Bazley's bounds for two electrons on a 3-sphere

Two electrons on the surface of a 3-sphere in ℝ⁴ have H = −½(∇₁² + ∇₂²) + V, with V = 1/r along the chord r, for unit radius. For a radius of 1 bohr the energy is E hartree. E is the lowest level of symmetry ³D°, whose states are functions of r times (x₁y₂ − x₂y₁)(z₁ + z₂) + (x₁z₂ − x₂z₁)(y₁ + y₂).

Bounds are rounded outwards (lower ones down, upper ones up). Gaps and other percentages come from the printed numbers.

Write the state as f(r) times the free state with orbital momenta 1 and 2. On f, H = 11/2 + K + V, and means ⟨…⟩ have the weight r⁴(4 − r²)^(5/2) on [0, 2]. Here Krᵏ = ¼k(k + 10) rᵏ − k(k + 3) rᵏ⁻², so Kr² = −10 + 6r² and Kr⁴ = −28r² + 14r⁴. ⟨Krᵏ⟩ = 0 and ⟨r⟩ = μ = (8192/2079)/π ≈ 1.254254 give ⟨r⁻¹⟩ = (11/16)μ, ⟨r²⟩ = 5/3, ⟨r³⟩ = (24/13)μ, ⟨r⁴⟩ = 10/3, ⟨r⁵⟩ = (256/65)μ, ⟨r⁶⟩ = 15/2, ⟨r⁷⟩ = (2048/221)μ, ⟨r⁸⟩ = 55/3 and ⟨r⁹⟩ = (98304/4199)μ.

K has eigenfunctions f₀ = 1, f₁ = 1 − (3/5)r² and f₂ = 1 − (7/5)r² + (2/5)r⁴, at 0, 6 and 14, and ⟨f₁²⟩ = ⟨1 − (6/5)r² + (9/25)r⁴⟩ = 1 − 2 + 6/5 = 1/5 and ⟨f₂²⟩ = ⟨1 − (14/5)r² + (69/25)r⁴ − (28/25)r⁶ + (4/25)r⁸⟩ = 1 − 14/3 + 46/5 − 42/5 + 44/15 = 1/15. If P projects on the first n, Schwarz's inequality gives Bazley's V ≥ P(PV⁻¹P)⁻¹P. K plus this smaller operator is an n × n matrix with all other levels untouched, so its levels are lower bounds. V⁻¹ = r needs
⟨f₀|r|f₀⟩ = ⟨r⟩ = μ
⟨f₀|r|f₁⟩ = ⟨r − (3/5)r³⟩ = μ − (72/65)μ = −(7/65)μ
⟨f₁|r|f₁⟩ = ⟨r − (6/5)r³ + (9/25)r⁵⟩ = μ − (144/65)μ + (2304/1625)μ = (329/1625)μ
⟨f₀|r|f₂⟩ = ⟨r − (7/5)r³ + (2/5)r⁵⟩ = μ − (168/65)μ + (512/325)μ = −(3/325)μ
⟨f₁|r|f₂⟩ = ⟨r − 2r³ + (31/25)r⁵ − (6/25)r⁷⟩ = μ − (48/13)μ + (7936/1625)μ − (12288/5525)μ = −(903/27625)μ
⟨f₂|r|f₂⟩ = ⟨r − (14/5)r³ + (69/25)r⁵ − (28/25)r⁷ + (4/25)r⁹⟩ = μ − (336/65)μ + (17664/1625)μ − (57344/5525)μ + (393216/104975)μ = (2091/30875)μ.
Normalized, V⁻¹ ≈ [[1.254, −0.3020, −0.04484], [−0.3020, 1.270, −0.3551], [−0.04484, −0.3551, 1.274]], which is inverted before rounding.
n = 1 gives the level 1/(μ) ≈ 0.797 < 6, so E − 11/2 ≥ 0.797.
For n = 2, inverting and adding K gives [[0.8457, 0.2012], [0.2012, 6.8355]], with lowest eigenvalue 3.8406 − √(2.9949² + 0.2012²) ≈ 0.839 < 14, so E − 11/2 ≥ 0.838.
For n = 3, inverting and adding K gives [[0.856, 0.230, 0.094], [0.230, 6.916, 0.263], [0.094, 0.263, 14.862]], with lowest eigenvalue 0.847 < 24, so E − 11/2 ≥ 0.846.

From above, ⟨1/r − (3/5)r⟩ = (11/16)μ − (3/5)μ = (7/80)μ and ⟨1/r − (6/5)r + (9/25)r³⟩ = (11/16)μ − (6/5)μ + (216/325)μ = (791/5200)μ give the Ritz matrix [[0.862, 0.245], [0.245, 6.954]], with lowest eigenvalue 3.908 − √(3.046² + 0.245²) ≈ 0.852. Here are the bounds on E − 11/2, with gaps relative to V's shift of this level, about 0.851.
n | lower | upper | gap
1 | 0.797 | 0.863 | 7.8%
2 | 0.838 | 0.853 | 1.8%
4 | 0.8492 | 0.8514 | 0.26%
8 | 0.85100 | 0.85126 | 0.031%
16 | 0.851229 | 0.851253 | 0.0028%
32 | 0.8512506 | 0.8512526 | 0.00024%
The last step divides the gap by 0.0028/0.00024 ≈ 12 ≈ 2^3.6, and 95% of the rest is the lower bound's, measured from the middle of the final enclosure. Even functions miss the cusp f′(0)/f(0) = 1/4. Inner projections and Rayleigh–Ritz on 6 powers of r, odd ones included (20 ms), give 0.8512524967 ≤ E − 11/2 ≤ 0.8512524980. Altogether 6.3512524967 ≤ E ≤ 6.3512524980.